Barta's bound for the Heisenberg model on a 9-site fragment of the square lattice

For 9 spins 1/2, H = Σ Sᵢ·Sⱼ over 10 bonds: 1–2, 1–4, 2–5, 3–4, 3–7, 4–5, 4–8, 5–6, 7–8, 8–9. Bound the lowest energy E with total Sᶻ = 1/2, and the step from E to the lowest energy with Sᶻ = 3/2.

Bounds are rounded outwards (lower ones down, upper ones up) unless marked “about”. Errors and the step's range come from the printed bounds.

Rotating the sublattice {1,3,5,8} by π about z (Marshall) makes every exchange element −1/2, so E ≥ min Hψ/ψ for any ψ > 0 on the 126 configurations with 4 spins down. By Lieb–Mattis the ground state has spin (5 − 4)/2 = 1/2, so E is its energy. If a counts antiparallel bonds, ψ = 1 has Hψ/ψ = 2.5 − a. As a is at most 10 and averages 10×2×4×5/(9×8) = 50/9, −7.5 ≤ E ≤ −3.055.

Take ψ = tᵃ with t = 1.33. Exchanging an antiparallel bond's spins adds −½t^(the change in a) to the diagonal energy. The worst configuration at each a:
a | configurations | down spins of the worst | Hψ/ψ
10 | 1 | {1,3,5,8} | −2.5 − ½(4t⁻² + 2t⁻³ + 2t⁻⁴ + 2t⁻⁵) ≥ −4.616
9 | 2 | {2,4,6,7} | −2 − ½(t⁻¹ + 3t⁻² + 2t⁻³ + 2t⁻⁴ + t⁻⁵) ≥ −4.089
8 | 10 | {2,3,5,8} | −1.5 − ½(t² + 1 + t⁻¹ + 3t⁻² + 2t⁻³) ≥ −4.534
7 | 14 | {1,4,5,7} | −1 − ½(t + 3 + 2t⁻¹ + t⁻²) ≥ −4.200
6 | 33 | {1,4,5,8} | −0.5 − ½(t⁴ + t + 3 + t⁻¹) ≥ −4.606
5 | 40 | {1,3,4,5} | −½(t⁵ + t² + 2 + t⁻¹) ≥ −4.342
4 | 20 | {2,5,6,7} | 0.5 − ½(t⁵ + t² + t + 1) ≥ −3.631
3 | 4 | {2,5,6,9} | 1 − ½(t⁵ + 2t²) ≥ −2.850
2 | 2 | {1,2,5,6} | 1.5 − ½(t³ + t²) ≥ −0.561
So E ≥ −4.616. Raising t worsens the row a = 6, and lowering it a = 10. Numerically, those values of a hold 17% and 24% of the true state's weight.

For comparison, H is the sum of the stars of 2 and 3 bonds around {1,3,5,8}, with the minima −(2 + 2)/4 and −(3 + 2)/4, so E ≥ −2×1 − 2×1.25 = −4.5.

The eigenvector certifies −4.15572 ≤ E ≤ −4.15571. Barta's and Rayleigh's bounds, each optimized, with parameters counted after symmetry and errors relative to that upper end:
  tᵃ (1 parameter): −4.611 (11%) and −3.934 (5.3%)
  a factor per bond and site (9 parameters): −4.344 (4.5%) and −4.100 (1.3%)
  + pairs at distance 2 (15 parameters): −4.261 (2.5%) and −4.136 (0.47%)
  + all pairs (19 parameters): −4.251 (2.3%) and −4.1488 (0.17%)
Rayleigh's best t is about 1.484, and at its unrounded value Barta's bound is about −6.0.

With 3 spins down, such functions give [−3.516, −3.4403]. So by them alone the step lies between −3.516 + 4.1488 = 0.6328 and −3.4403 + 4.251 = 0.8107. That sector's eigenvector certifies [−3.44237, −3.44236], and the two eigenvectors narrow the difference to [0.71334, 0.71336].